Carrying a lower bound's operators from one geometry to the next: 5 electrons in 4 orbitals of CCl at 1.59 Å

CCl, with its nuclei 1.59 Å apart along z. We keep 5 electrons in 4 localized ROHF/cc-pVDZ orbitals of the doublet, and freeze the other 18. Filled in the mean field: 1 = σ(C–Cl), 2 = s(C). Half filled: 3 = p(C). Empty: 4 = σ*(C–Cl).

Let a_p and b_p remove an up and a down electron from orbital p, and E_pq = a_p†a_q + b_p†b_q. Then H = Σ h_pq E_pq + ½ Σ (pq|rs) (E_pq E_rs − δ_qr E_ps) is defined by these rounded integrals, with h_pq = h_qp and (pq|rs) = (qp|rs) = (rs|pq). Any others are set to zero. That can drop small repulsion integrals, apart from their mean field, which we add to h. With that and the rounding, this H is only a model of the active space. Energies are in millihartree.
h11 = −2917, h22 = −2475, h33 = −2221, h44 = −1925, h12 = −221, h14 = −295, h24 = −50
(11|11) = 714, (11|22) = 399, (11|33) = 456, (11|44) = 580, (22|22) = 621, (22|33) = 521, (22|44) = 453, (33|33) = 534, (33|44) = 471, (44|44) = 551
(12|12) = 12, (13|13) = 21, (14|14) = 126, (23|23) = 93, (24|24) = 48, (34|34) = 29
(11|12) = 25, (11|14) = 6, (11|24) = 65, (22|14) = 111, (22|24) = −54, (33|12) = 22, (33|14) = 96, (33|24) = 8, (44|12) = 18, (44|14) = 51, (44|24) = 33
(12|14) = 21, (12|24) = 18, (13|23) = 24, (13|34) = 22, (14|24) = −8, (23|34) = 24

E₀ is the lowest energy of this finite-basis H for 5 electrons with total spin 1/2. ⟨H⟩ is linear in the moments γ_pq = ⟨E_pq⟩ and Γ(pq|rs) = ⟨E_pq E_rs⟩ − δ_qr γ_ps, the spin-free one- and two-electron reduced density matrices (RDMs). As H is real, we can take the state to be real, with γ_pq = γ_qp and Γ(pq|rs) = Γ(rs|pq) = Γ(qp|sr). Minimizing ⟨H⟩ over all values of the moments that meet a chosen set of necessary conditions is a semidefinite program, and gives a lower bound (the variational 2-RDM method, or bootstrap).

Our operators are the excitations E_pq, the triplet excitations M_pq = √6 b_p†a_q, the singlet pairs S_pq = b_q a_p + b_p a_q, the triplet pairs T_pq = √6 a_q a_p, the hole pairs S† and T†, and c_p = √2 a_p and c†. The square roots only clear fractions. Averaging a state over all directions of its spin leaves γ and Γ unchanged, so we always do so, for trial states too. Then γ and Γ determine the averages of our operators' products. Normal ordering gives
⟨M_pq†M_rs⟩ = 3δ_pr γ_qs − Γ(qp|rs) − 2Γ(qs|rp)
⟨T_pq†T_rs⟩ = Γ(pr|qs) − Γ(ps|qr)
For holes, add 2δ_pq w_rs + 2δ_rs w_pq − δ_ps w_rq − δ_rq w_ps to each Γ(pq|rs), where w = δ − γ.

The N-representability conditions that we impose are:
- Sum rules, two for the number of electrons and one for the total spin: Σ γ_pp = 5, Σ_r Γ(pq|rr) = 4γ_pq and Σ Γ(pq|qp) = −4.
- Box bounds: 0 ≤ γ_pp ≤ 2, 0 ≤ Γ(pp|qq) ≤ 4, and any other γ is within ±1 and Γ within ±2.
- ⟨A†A⟩ ≥ 0 for each single operator A above.
- The square O†O has ⟨O†O⟩ ≥ 0 for every real combination O of the operators in a chosen basis, so that their moment matrix ⟨A†B⟩ is positive semidefinite. It has a block for each type of operator, and the constant 1 counts as type E. Complete blocks give the P (S, T), Q (S†, T†) and G (E, M) conditions.

This H is small enough to diagonalize, so we do that first. To make a trial state, we take the main kets of the exact lowest state, and optimize and round their amplitudes. This trial state, which we don't normalize, gives an upper bound. In its kets, pq creates the singlet pair a_p†b_q† + a_q†b_p†, pp creates a_p†b_p†, and a lone p creates a_p†.
ψ = 200|11 22 3⟩ − 13|22 44 3⟩ − 7|11 44 3⟩ − 6|11 23 4⟩ − 3|11 24 3⟩ − 3|12 44 3⟩ − 3|13 22 4⟩
Its energy is U ≈ −8269.862, and its correlation energy, counted from its first ket, is 11.9. The orbitals hold 1.99, 2.00, 1.00 and 0.01 electrons. By the gap we mean U minus the lower bound, and by a gain or loss a rise or fall of the lower bound. We also solve with complete blocks beforehand, and use that bound and E₀ to judge our progress and decide when to stop.

We start with these operators in the basis:
Complete blocks: S, T
The bound is then −8801.

At each step we look for single operators or small groups that would rule out the current minimizer, and shortlist them, mainly by cheap estimates that use ψ. We try each candidate by solving again, and keep the one that raises the bound most per operator. Those that we show or work through are picked afterwards: the winner, and a sample that favours large gains and violations. Choices are made before rounding, and ties or very near ties are broken arbitrarily. Gains, losses and computed bounds follow from the rounded gaps, so a very small gain or loss shows as zero. Moments, matrix entries, weights and other diagnostics are each rounded from unrounded values, so they can disagree in the last digits, or show as zero when small. Numbers are computed in floating point unless they are called proved. Proved bounds are rounded outwards, and the windows between them come from the printed numbers, as do percentages. By the minimizer we mean the optimal moments, taken near their analytic centre if they aren't unique.

In tables, O combines the new operators, and perhaps some already in the basis, so that its square has a negative average at the minimizer.

Steps 1 to 15, showing only what we keep:
step | gap | add | O | ⟨O†O⟩ | in ψ | gain
1 | 531 | T14†, T24† | T14† + T24† | −6.5 | 0.01 | 128
2 | 403 | T12† | T12† + T14† | −2.9 | <0.01 | 57
3 | 346 | M11, M12, M14 | M11 − M12 + 0.4 M14 | −10 | <0.1 | 121
4 | 224.8 | M21 | M12 + M21 | −4.0 | 0.01 | 38.0
5 | 186.8 | M33 | M33 − 0.9 M12 − 0.8 M21 | −6.4 | 3.0 | 30.2
6 | 156.6 | M22 | M12 + M22 | −5.9 | 0.02 | 34.4
7 | 122.2 | M24 | M24 + 0.8 M22 | −1.3 | 0.01 | 32.2
8 | 90.0 | S22†, S33† | S22† + 0.9 S33† | −2.7 | <0.01 | 44.6
9 | 45.4 | S12† | S12† + 0.9 S33† | −1.3 | <0.01 | 11.1
10 | 34.3 | S14† | S14† + S22† | −0.14 | 0.007 | 7.2
11 | 27.14 | M41 | M14 − 0.2 M41 | −0.064 | 0.11 | 6.99
12 | 20.15 | S11† | S11† + S33† | −1.4 | 0.02 | 6.06
13 | 14.09 | S44† | S11† + 0.8 S22† + 0.2 S44† | −0.11 | 0.045 | 4.80
14 | 9.29 | S24† | S14† + S24† | −0.029 | 0.0002 | 2.99
15 | 6.30 | S13†, S23†, S34† | S23† + 0.9 S13† + 0.2 S34† | −0.16 | 0.018 | 4.09

With 21 operators added, the gap is 2.210. We stop here, and accept this gap against the 1.269 that complete blocks would leave. We try removing each operator in turn, and drop M22, T12, T13, T14, T23, T24, T34 and T12†, which add little. The gap is then 2.274.

The dual solution is a certificate: it writes ⟨H⟩ as the bound plus nonnegative terms, such as weighted squares. A term's slack is its value in ψ, so the slacks add up to the gap and show where the bound, or ψ, falls short. In a tight certificate, an operator's square can therefore have a large weight only if the operator nearly annihilates ψ. A certificate's split into squares isn't unique, so squares that we quote in different places can come from different splits.

The sum-of-squares certificate for the conditions that we chose, rounded to rational numbers and verified in exact arithmetic, proves E₀ ≥ −8272.136. These are some of its main squares:
weight | operator | slack
147 | S44 + 0.18 S24 − 0.12 S14 + 0.07 S11 + … | 0.12
142 | S23† + 0.22 S13† + 0.08 S34† | 0.25
123 | S11† − 0.43 S24† − 0.37 S12† + 0.21 S22† + … | 0.03
119 | M14 + 0.49 M24 + 0.46 M11 − 0.29 M21 + … | 0.41
To see why S44 and S11 go together, note that S44|22 44 3⟩ = S11|11 22 3⟩. These kets have amplitudes −13 and 200 in ψ, so they cancel in S44 + 0.065 S11. Its square averages to 0.0067 in ψ, against 0.023 for S44 alone.
Note that S23†|11 23 4⟩ = 2 S34†|11 22 3⟩ and S23†|11 24 3⟩ = −S34†|11 22 3⟩. In ψ, |11 23 4⟩, |11 24 3⟩ and |11 22 3⟩ have amplitudes −6, −3 and 200, so they cancel in S23† + 0.045 S34†. Its square averages to 0.0013 in ψ, against 0.0034 for S23† alone.
Since S11† puts an electron into the nearly full σ(C–Cl), it nearly annihilates ψ, and its square averages to only 0.017 there.

With the trial state, we have proved −8272.136 ≤ E₀ ≤ −8269.861, a window of 2.275, or 19% of ψ's correlation energy. Our earlier diagonalization gave E₀ ≈ −8269.950, so the lower bound is off by 2.186 and the upper by 0.089.

The next geometry: 5 electrons in 4 orbitals of CCl at 2.25 Å. We number each geometry's orbitals to match the last as well as we can, by their names, integrals and mean-field density, and carry each operator over by those numbers. H now has these integrals:
h11 = −2023, h22 = −2541, h33 = −2225, h44 = −2004, h12 = −152, h14 = −327, h24 = −68
(11|11) = 489, (11|22) = 337, (11|33) = 345, (11|44) = 424, (22|22) = 602, (22|33) = 575, (22|44) = 483, (33|33) = 606, (33|44) = 472, (44|44) = 496
(12|12) = 27, (13|13) = 10, (14|14) = 126, (23|23) = 117, (24|24) = 80, (34|34) = 25
(11|12) = 31, (11|14) = −39, (11|24) = 53, (22|12) = −6, (22|14) = 143, (22|24) = −29, (33|12) = 13, (33|14) = 132, (33|24) = 7, (44|12) = 22, (44|14) = 72, (44|24) = 29
(12|14) = 9, (12|24) = 45, (13|23) = 9, (13|34) = 15, (14|24) = −4, (23|34) = 14

As before, we first diagonalize H, solve with complete blocks, and make a trial state:
ψ = 50|11 22 3⟩ − 9|22 44 3⟩ − 4|11 44 3⟩ − 4|13 22 4⟩ − 2|12 44 3⟩
Its energy is U ≈ −7285.373, and its correlation energy, counted from its first ket, is 30. The orbitals hold 1.92, 1.98, 1.00 and 0.09 electrons, each rounded separately.

With the same 29 operators, the bound is −7296.03 and the gap is 10.66. This is what removing some of them would lose, for the last H and for this one:
operator | loss before | loss now
M11 | 0.467 | 17.26
M33 | 1.60 | 2.64
S14 | 1.99 | 36.7
S24 | 18.05 | 10.47
S33 | 2.35 | 0.18
S11† | 5.11 | 86.8
S34† | 2.01 | 0.46
T24† | 3.35 | 19.5

If a square averages to −v at the minimizer, forcing it up to zero should raise the bound by about kv²/2, where k is its stiffness. A new operator often gains more than that, since it allows other squares too. One extra solve gives the stiffness of every square: 1/k = gᵀ(∇²Φ)⁻¹g, where g is the gradient of that average with respect to the independent moments, and Φ = −μ Σ log det is the interior-point solver's barrier, summed over the blocks and scalar inequalities, at the central path's point with μ = gap/200.

Step 1. The gap is 10.66. We try 13 candidates, and show 7.
Terms with most slack, taking at most one from each block: the square of M24 + 0.7 M11 + 0.29 M14 + 0.28 M21 + … with weight 52 has 3.3; the square of S34 + 0.28 S13 + … with weight 34 has 2.2; the square of S22† + 0.68 S11† + 0.53 S24† + 0.44 S33† + … with weight 54 has 1.9.
(a) The minimizer has Γ(11|24) = −0.14 (0.00 in ψ; coefficient 106 in ⟨H⟩, counting every term with this moment) and Γ(12|41) = 0.13 (−0.01 in ψ; coefficient 18 in ⟨H⟩). For A = T12† and B = T14†,
⟨A†A⟩ = 6 − 3γ11 − 3γ22 + Γ(11|22) − Γ(12|21) = 0
⟨A†B⟩ = −3γ24 + Γ(11|24) − Γ(12|41) = −0.29, ⟨B†B⟩ = 6 − 3γ11 − 3γ44 + Γ(11|44) − Γ(14|41) = 0.02
So O = A + B has ⟨O†O⟩ = −0.56, against 0.018 in ψ.
Adding T12† would give the enlarged matrix the lowest eigenvalue −0.32, whose eigenvector's square has stiffness 41, which suggests a gain of 2.1. It gains 5.68.
(b) The minimizer has Γ(12|41) = 0.132 (−0.01 in ψ; coefficient 18 in ⟨H⟩), Γ(22|44) = 0.265 (0.15 in ψ), Γ(24|24) = −0.279 (−0.15 in ψ; coefficient 80 in ⟨H⟩), γ11 = 1.872, γ22 = 1.95, γ44 = 0.176, Γ(11|11) = 1.814, Γ(11|24) = −0.143 and Γ(24|42) = −0.133. For O = M24 + 0.5 M11 − 0.1 M42,
⟨O†O⟩ = [3γ44 − 2Γ(22|44) − Γ(24|42)] + 0.25[3γ11 − 3Γ(11|11)] + 0.01[3γ22 − 2Γ(22|44) − Γ(24|42)] − 0.9[Γ(11|24) + 2Γ(12|41)] + 0.6Γ(24|24) = 0.131 + 0.044 + 0.055 − 0.109 − 0.167 = −0.046, against 0.031 in ψ.
Adding M42 would give eigenvalue −0.078 and stiffness 1100, so we expect 3.3. It gains 4.66.
(c) The minimizer has Γ(44|44) = 0.167 (0.08 in ψ) and Γ(24|44) = −0.049 (0.00 in ψ; coefficient 58 in ⟨H⟩). For O = M44 − 0.7 M24,
⟨O†O⟩ = [3γ44 − 3Γ(44|44)] + 0.49[3γ44 − 2Γ(22|44) − Γ(24|42)] + 4.2Γ(24|44) = 0.027 + 0.064 − 0.206 = −0.115, against 0.071 in ψ.
Adding M44 would give eigenvalue −0.13 and stiffness 76, so we expect 0.64. It gains 1.42.
Gains from other candidates: E11, E22 and E24 → 0.64; E11, E24 and E33 → 4.20; E21, E24 and E33 → 0.92; E21, E24 and E41 → 0.57.
We keep T12†, which puts a triplet pair into σ(C–Cl) and s(C). Since T12† puts an electron into the nearly full s(C), it nearly annihilates ψ, and its square averages to about 0 there. The new certificate has T12† in the square of T12† + 0.5 T14† + 0.21 T24†, with weight 46, and its cross terms with T12† supply 46 of the coefficient 106 of Γ(11|24) in ⟨H⟩.

Step 2. The gap is 4.98. We try 14 candidates, and show 8.
Terms with most slack: the square of S23† + 0.09 S13† + 0.06 S34† with weight 120 has 1.0; the square of S34 + 0.19 S13 + … with weight 18 has 0.8.
The off-diagonal moments that lower the minimizer's energy most, relative to ψ, are Γ(24|24) = −0.19 (−0.15 in ψ; coefficient 80 in ⟨H⟩), Γ(13|34) = −0.26 (−0.17 in ψ; coefficient 30 in ⟨H⟩) and Γ(14|22) = 0.117 (0.124 in ψ; coefficient 286 in ⟨H⟩).
add | lowest eigenvector of the enlarged matrix | eigenvalue −v | eigenvector's square in ψ | k | kv²/2 | gain
E11, E21, E33 | 0.8 E21 − 0.6 E33 + 0.3 E11 | −0.0014 | 0.0074 | 17000 | 0.02 | 0.02
E24, E41, E42 | E24 + 0.1 E42 − 0.05 E41 | −0.017 | 0.0011 | 4800 | 0.69 | 0.43
E24, E42 | E24 + 0.1 E42 | −0.013 | 0.0039 | 4700 | 0.40 | 0.27
E31, E34 | E34 + 0.2 E31 | −0.0030 | 0.043 | 5500 | 0.02 | 0.04
M22 | 0.8 M22 − 0.5 M21 + 0.2 M24 − 0.09 M12 + … | −0.017 | 0.0028 | 5000 | 0.72 | 0.92
M42 | 0.9 M24 − 0.4 M14 − 0.2 M21 − 0.1 M42 + … | −0.036 | 0.0043 | 3400 | 2.2 | 1.41
M44 | 0.8 M44 − 0.5 M24 − 0.3 M14 + 0.2 M21 + … | −0.051 | 0.025 | 500 | 0.65 | 0.67
T13†, T23†, T34† | T23† + 0.2 T13† + 0.021 T34† | −0.0047 | 0.016 | 2400 | 0.03 | 0.05
We keep M42, which moves an electron from s(C) to σ*(C–Cl) and flips its spin. Note that M24|11 44 3⟩ = −M42|11 22 3⟩. These kets have amplitudes −4 and 50 in ψ, so they cancel in M24 − 0.08 M42. Its square averages to 0.0093 in ψ, against 0.046 for M24 alone. The new certificate has M42 in the square of M24 − 0.29 M21 − 0.16 M12 − 0.1 M42 + …, with weight 67, and its cross terms with M42 supply 40 of the coefficient 80 of Γ(24|24) in ⟨H⟩.

With 2 operators added, the gap is 3.57. We stop here, and accept this gap against the 2.004 that complete blocks would leave. We try removing each operator in turn, and drop S23, which adds little. The gap is then 3.58.

The sum-of-squares certificate for the conditions that we chose, rounded to rational numbers and verified in exact arithmetic, proves E₀ ≥ −7288.96. These are some of its main squares:
weight | operator | slack
80 | M24 + 0.31 M14 − 0.18 M21 − 0.12 M12 + … | 0.46
53 | M14 + 0.25 M21 − 0.18 M41 − 0.1 M33 + … | 0.31
50 | S22† + 0.57 S33† + 0.52 S11† + 0.19 S44† + … | 0.03
21 | S14 − 0.92 S44 − 0.59 S24 − 0.21 S11 + … | 0.43
Note that M14|22 44 3⟩ = −M41|11 22 3⟩. These kets have amplitudes −9 and 50 in ψ, so they cancel in M14 − 0.18 M41. Its square averages to 0.028 in ψ, against 0.21 for M14 alone.

With the trial state, we have proved −7288.96 ≤ E₀ ≤ −7285.37, a window of 3.59, or 12% of ψ's correlation energy. Our earlier diagonalization gave E₀ ≈ −7285.63, so the lower bound is off by 3.33 and the upper by 0.26.

The next geometry: 5 electrons in 4 orbitals of CCl at 3.30 Å. H now has these integrals:
h11 = −1475, h22 = −2475, h33 = −2150, h44 = −1933, h12 = −37, h14 = −349, h24 = −40
(11|11) = 392, (11|22) = 253, (11|33) = 248, (11|44) = 311, (22|22) = 598, (22|33) = 591, (22|44) = 489, (33|33) = 632, (33|44) = 472, (44|44) = 462
(12|12) = 23, (13|13) = 6, (14|14) = 126, (23|23) = 123, (24|24) = 93, (34|34) = 25
(11|12) = 12, (11|14) = −70, (11|24) = 25, (22|12) = −6, (22|14) = 160, (22|24) = −10, (33|14) = 151, (33|24) = 3, (44|12) = 6, (44|14) = 96, (44|24) = 13
(12|24) = 46, (13|34) = 12, (14|24) = −4, (23|34) = 5

As before, we first diagonalize H, solve with complete blocks, and make a trial state:
ψ = 20|11 22 3⟩ + 10|14 22 3⟩ − 10|22 44 3⟩ + 8|22 34 1⟩ − |11 44 3⟩ − |12 44 3⟩
Its energy is U ≈ −6622.608, and its correlation energy, counted from its first ket, is 78. The orbitals hold 1.45, 1.99, 1.00 and 0.56 electrons.

With the same 30 operators, the bound is −6626.48 and the gap is 3.87. This is what removing some of them would lose, for the last H and for this one:
operator | loss before | loss now
M12 | 0.25 | 0.23
M41 | 1.78 | 1.14
S13 | 0.40 | 2.38
S11† | 73.6 | 273.1
S23† | 1.08 | 0.04
S24† | 25.24 | 14.10

We add nothing here, and accept this gap against the 2.885 that complete blocks would leave. We try removing each operator in turn, and drop S23†, which adds little. The gap is then 3.91.

The sum-of-squares certificate for the conditions that we chose, rounded to rational numbers and verified in exact arithmetic, proves E₀ ≥ −6626.53. These are some of its main squares:
weight | operator | slack
116 | S14† − 0.81 S11† + 0.22 S22† + 0.11 S33† + … | 0.003
58 | S22† + 0.51 S11† + 0.48 S33† + 0.35 S44† | 0.28
22 | S34 + 0.36 S13 | 0.57
16 | S14 − 0.68 S44 − 0.67 S11 − 0.4 S33 + … | 0.18
Note that S14†|14 22 3⟩ = −S11†|22 44 3⟩ and S14†|22 34 1⟩ = 0.5 S11†|22 44 3⟩. In ψ, |14 22 3⟩, |22 34 1⟩ and |22 44 3⟩ have amplitudes 10, 8 and −10, so they cancel in S14† − 0.6 S11†. Its square averages to 0 in ψ, against 0.21 for S14† alone.

With the trial state, we have proved −6626.53 ≤ E₀ ≤ −6622.60, a window of 3.93, or 5.0% of ψ's correlation energy. Our earlier diagonalization gave E₀ ≈ −6622.99, so the lower bound is off by 3.54 and the upper by 0.39.

Here is a summary, with the gap that each H has if we give it the final basis, or complete blocks:
distance in Å | gap at first | added | dropped | kept | gap then | with the final basis | with complete blocks
1.59 | 531 | 21 | 8 | 29 | 2.274 | 5.84 | 1.269
2.25 | 10.66 | 2 | 1 | 30 | 3.58 | 4.66 | 2.004
3.3 | 3.87 | 0 | 1 | 29 | 3.91 | 3.91 | 2.885